Onsager's bound for Cf⁶⁺

In atomic units and in the continuum, 92 electrons around a fixed charge 98 have H = Σ (pᵢ²/2 − 98/rᵢ) + Σ 1/rᵢⱼ, with 4186 pairs. Bound the lowest energy E.

Final and intermediate bounds are rounded outwards (lower ones down, upper ones up), with their coefficients rounded in the safe direction. Gaps and percentages come from the printed numbers.

1. Bare shells. The repulsion is positive and can be dropped. The levels −4802/n², with 2n² places each, fill as 2, 8, 18, 32, 32, so E ≥ −4802·(2 + 8/4 + 18/9 + 32/16 + 32/25) ≥ −44570.

2. Screened shells. Let v = δ/(e^(δr) − 1). Lowering the centrifugal 1/r² to v² + δv makes −98v solvable (Eckart), with levels −(98/n − nδ/2)²/2 for all ℓ < n. Once n²δ ≥ 196 a level counts as 0, which is higher. Their filled sum is at least
S = −(98 − δ/2)² − 4(49 − δ)² − 9(98/3 − 3δ/2)² − 16(49/2 − 2δ)² = −38416 + 2940δ − 177δ²/2, if δ ≥ 7.84, which unbinds n = 5 and leaves 32 of the 92 at zero energy.
A cloud with potential Q(1/r − v) turns p²/2 − 98/r into Q/98 of the screened operator plus 1 − Q/98 of the bare one, and each is filled separately.

3. Onsager's inequality. The kernel (1 − e^(−μr))/r < 1/r is positive definite, and completing its square about a potential u(r)/r with u(0) = 0 gives Σ 1/rᵢⱼ ≥ Σ u(rᵢ)/rᵢ − ½∫(u′² + u″²/μ²)dr − 46μ. For u = Q(1 − rv) the integral term is Q²(δ + δ³/(5μ²))(15 − π²)/36, and (15 − π²)/36 < 1/7. The best μ/δ is near (Q²/805)^(1/3). Here and below, the rows show the best Q from a scan of integers, and a few others.
Q = 46, μ = 1.4δ: E ≥ (23/49)S − (26/49)·44570 − (2116/7 + 2116/(35·1.4²) + 92·1.4/2)δ ≥ −41690 + 982.4δ − 41.55δ², at least −35890 for δ = 12.
Q = 69, μ = 1.8δ: E ≥ (69/98)S − (29/98)·44570 − (4761/7 + 4761/(35·1.8²) + 92·1.8/2)δ ≥ −40240 + 1265δ − 62.32δ², at least −33830 for δ = 10.
Q = 92, μ = 2.2δ: E ≥ (46/49)S − (3/49)·44570 − (8464/7 + 8464/(35·2.2²) + 92·2.2/2)δ ≥ −38800 + 1399δ − 83.09δ², at least −32920 for δ = 8.4.
Q = 98, μ = 2.3δ: E ≥ S − (9604/7 + 9604/(35·2.3²) + 92·2.3/2)δ ≥ −38420 + 1410δ − 88.5δ², at least −32810 for δ = 8.

4. A trial state. For this bound, take the filling 1s² 2p⁶ 2s² 3d¹⁰ 3s² 3p⁶ 4f¹⁴ 4s² 4p⁶ 4d¹⁰ 5g¹⁸ 5s² 5p⁶ 5d⁶, which needn't be the atom's own. Average over determinants and drop exchange. By Newton's theorem each pair repels by at most ⟨1/r⟩ of its later member, so each subshell sees a point charge Z* and can be hydrogenic. Within a nodeless one there is a further factor 1 − C(4n, 2n)/16ⁿ, at most 5/8 for 1s, 0.73 for 2p, 0.78 for 3d, 0.81 for 4f and 0.83 for 5g. Some combination of hydrogenic 3d, 4d and 5d is orthogonal to the 3d and 4d already chosen, and serves as 5d with energy at most −Z*²/50; likewise for 2s, 3s, 3p, 4s, 4p, 4d, 5s and 5p.
1s²: Z* = 98 − 5/16 = 97.6875, energy −2·97.6875²/2 ≤ −9542
2p⁶: Z* = 98 − 2 − 2.5·0.73 = 94.175, energy −6·94.175²/8 ≤ −6651
2s²: Z* = 98 − 8 − 0.5 = 89.5, energy −2·89.5²/8 ≤ −2002
3d¹⁰: Z* = 98 − 10 − 4.5·0.78 = 84.49, energy −10·84.49²/18 ≤ −3965
3s²: Z* = 98 − 20 − 0.5 = 77.5, energy −2·77.5²/18 ≤ −667
3p⁶: Z* = 98 − 22 − 2.5 = 73.5, energy −6·73.5²/18 ≤ −1800
4f¹⁴: Z* = 98 − 28 − 6.5·0.81 = 64.735, energy −14·64.735²/32 ≤ −1833
4s²: Z* = 98 − 42 − 0.5 = 55.5, energy −2·55.5²/32 ≤ −192
4p⁶: Z* = 98 − 44 − 2.5 = 51.5, energy −6·51.5²/32 ≤ −497
4d¹⁰: Z* = 98 − 50 − 4.5 = 43.5, energy −10·43.5²/32 ≤ −591
5g¹⁸: Z* = 98 − 60 − 8.5·0.83 = 30.945, energy −18·30.945²/50 ≤ −344
5s²: Z* = 98 − 78 − 0.5 = 19.5, energy −2·19.5²/50 ≤ −15
5p⁶: Z* = 98 − 80 − 2.5 = 15.5, energy −6·15.5²/50 ≤ −28
5d⁶: Z* = 98 − 86 − 2.5 = 9.5, energy −6·9.5²/50 ≤ −10
The sum is −28137, and rounding up, E ≤ −28130.

Result: −32810 ≤ E ≤ −28130. Relative to the trial state's total binding, 28130, the gaps are 58.4% (no repulsion) and 16.6% (Onsager). Screening with Q = 98 closes 71.5% of the first gap.

Uncertified slack: at Q = 98 and δ = 8 the true one-particle levels are 1s² −4418, 2s² −841, 2p⁶ −835, 3s² −214, 3p⁶ −209, 3d¹⁰ −198, 4s² −36, 4p⁶ −32, 4d¹⁰ −24, 4f¹⁴ −9.5, with 32 left near zero. They sum to about −19827, against S ≈ −20560, so step 2 loses 733. A numerical mean field with exchange gives −29809, which is 1679 below the trial bound. That leaves 2268 of the gap 4680 to Onsager's step and that estimate's own error.

Second case. Onsager's bound for Hs¹⁶⁺. 92 electrons around a fixed charge 108 have H = Σ (pᵢ²/2 − 108/rᵢ) + Σ 1/rᵢⱼ, with 4186 pairs.

1. Bare shells. The levels −5832/n², with 2n² places each, fill as 2, 8, 18, 32, 32, so E ≥ −5832·(2 + 8/4 + 18/9 + 32/16 + 32/25) ≥ −54130.

2. Screened shells. Their filled sum is at least
S = −(108 − δ/2)² − 4(54 − δ)² − 9(36 − 3δ/2)² − 16(27 − 2δ)² − 16(21.6 − 5δ/2)² = −54120.96 + 4968δ − 377δ²/2.

3. One kernel for everything. The kernel w = 1/r − v has a positive Fourier transform (Mathieu's inequality), and w(0) = δ/2. So the w-energy of 92 unit charges and a central −Q, self-energies included, isn't negative: Σ 1/rᵢⱼ ≥ QΣ w(rᵢ) − (92 + Q²)δ/4.
Q = 46: E ≥ (23/54)S − (31/54)·54130 − (92/4 + 2116/4)δ ≥ −54130 + 1564δ − 80.29δ², at least −46520 for δ = 9.7.
Q = 62: E ≥ (31/54)S − (23/54)·54130 − (92/4 + 3844/4)δ ≥ −54130 + 1868δ − 108.3δ², at least −46080 for δ = 8.6.
Q = 92: E ≥ (23/27)S − (4/27)·54130 − (92/4 + 8464/4)δ ≥ −54130 + 2093δ − 160.6δ², at least −47320 for δ = 6.5.

4. Onsager's inequality. The kernel (1 − e^(−μr))/r < 1/r is positive definite, and completing its square about a potential u(r)/r with u(0) = 0 gives Σ 1/rᵢⱼ ≥ Σ u(rᵢ)/rᵢ − ½∫(u′² + u″²/μ²)dr − 46μ. The best μ/δ is near (Q²/805)^(1/3).
Q = 46, μ = 1.4δ: E ≥ (23/54)S − (31/54)·54130 − (2116/7 + 2116/(35·1.4²) + 92·1.4/2)δ ≥ −54130 + 1718δ − 80.29δ², at least −44950 for δ = 11.
Q = 69, μ = 1.8δ: E ≥ (23/36)S − (13/36)·54130 − (4761/7 + 4761/(35·1.8²) + 92·1.8/2)δ ≥ −54130 + 2369δ − 120.5δ², at least −42490 for δ = 9.8.
Q = 92, μ = 2.2δ: E ≥ (23/27)S − (4/27)·54130 − (8464/7 + 8464/(35·2.2²) + 92·2.2/2)δ ≥ −54130 + 2871δ − 160.6δ², at least −41300 for δ = 8.9.
Q = 107, μ = 2.4δ: E ≥ (107/108)S − (1/108)·54130 − (11449/7 + 11449/(35·2.4²) + 92·2.4/2)δ ≥ −54130 + 3119δ − 186.8δ², at least −41120 for δ = 8.3.

5. A trial state.
1s²: Z* = 108 − 5/16 = 107.6875, energy −2·107.6875²/2 ≤ −11596
2p⁶: Z* = 108 − 2 − 2.5·0.73 = 104.175, energy −6·104.175²/8 ≤ −8139
2s²: Z* = 108 − 8 − 0.5 = 99.5, energy −2·99.5²/8 ≤ −2475
3d¹⁰: Z* = 108 − 10 − 4.5·0.78 = 94.49, energy −10·94.49²/18 ≤ −4960
3s²: Z* = 108 − 20 − 0.5 = 87.5, energy −2·87.5²/18 ≤ −850
3p⁶: Z* = 108 − 22 − 2.5 = 83.5, energy −6·83.5²/18 ≤ −2324
4f¹⁴: Z* = 108 − 28 − 6.5·0.81 = 74.735, energy −14·74.735²/32 ≤ −2443
4s²: Z* = 108 − 42 − 0.5 = 65.5, energy −2·65.5²/32 ≤ −268
4p⁶: Z* = 108 − 44 − 2.5 = 61.5, energy −6·61.5²/32 ≤ −709
4d¹⁰: Z* = 108 − 50 − 4.5 = 53.5, energy −10·53.5²/32 ≤ −894
5g¹⁸: Z* = 108 − 60 − 8.5·0.83 = 40.945, energy −18·40.945²/50 ≤ −603
5s²: Z* = 108 − 78 − 0.5 = 29.5, energy −2·29.5²/50 ≤ −34
5p⁶: Z* = 108 − 80 − 2.5 = 25.5, energy −6·25.5²/50 ≤ −78
5d⁶: Z* = 108 − 86 − 2.5 = 19.5, energy −6·19.5²/50 ≤ −45
The sum is −35418, and rounding up, E ≤ −35410.

Result: −41120 ≤ E ≤ −35410. Relative to the trial state's total binding, 35410, the gaps are 52.9% (no repulsion), 30.1% (Onsager, one kernel) and 16.1% (Onsager). Screening with Q = 107 closes 69.5% of the first gap.

Uncertified slack: at Q = 107 and δ = 8.3 the true one-particle levels are 1s² −5396, 2s² −1048, 2p⁶ −1042, 3s² −281, 3p⁶ −275, 3d¹⁰ −264, 4s² −57, 4p⁶ −52, 4d¹⁰ −43, 4f¹⁴ −27, 5s² −1.6, 5p⁶ −0.24, 6s² −0.17, 6p⁶ −0.083, 7s² −0.067, 5d¹⁰ −0.056, 7p⁴ −0.042. They sum to about −25232, against (107/108)S − (1/108)·54130 ≈ −26134, so step 2 loses 902. A numerical mean field with exchange gives −37478, which is 2068 below the trial bound. That leaves 2740 of the gap 5710 to Onsager's step and that estimate's own error.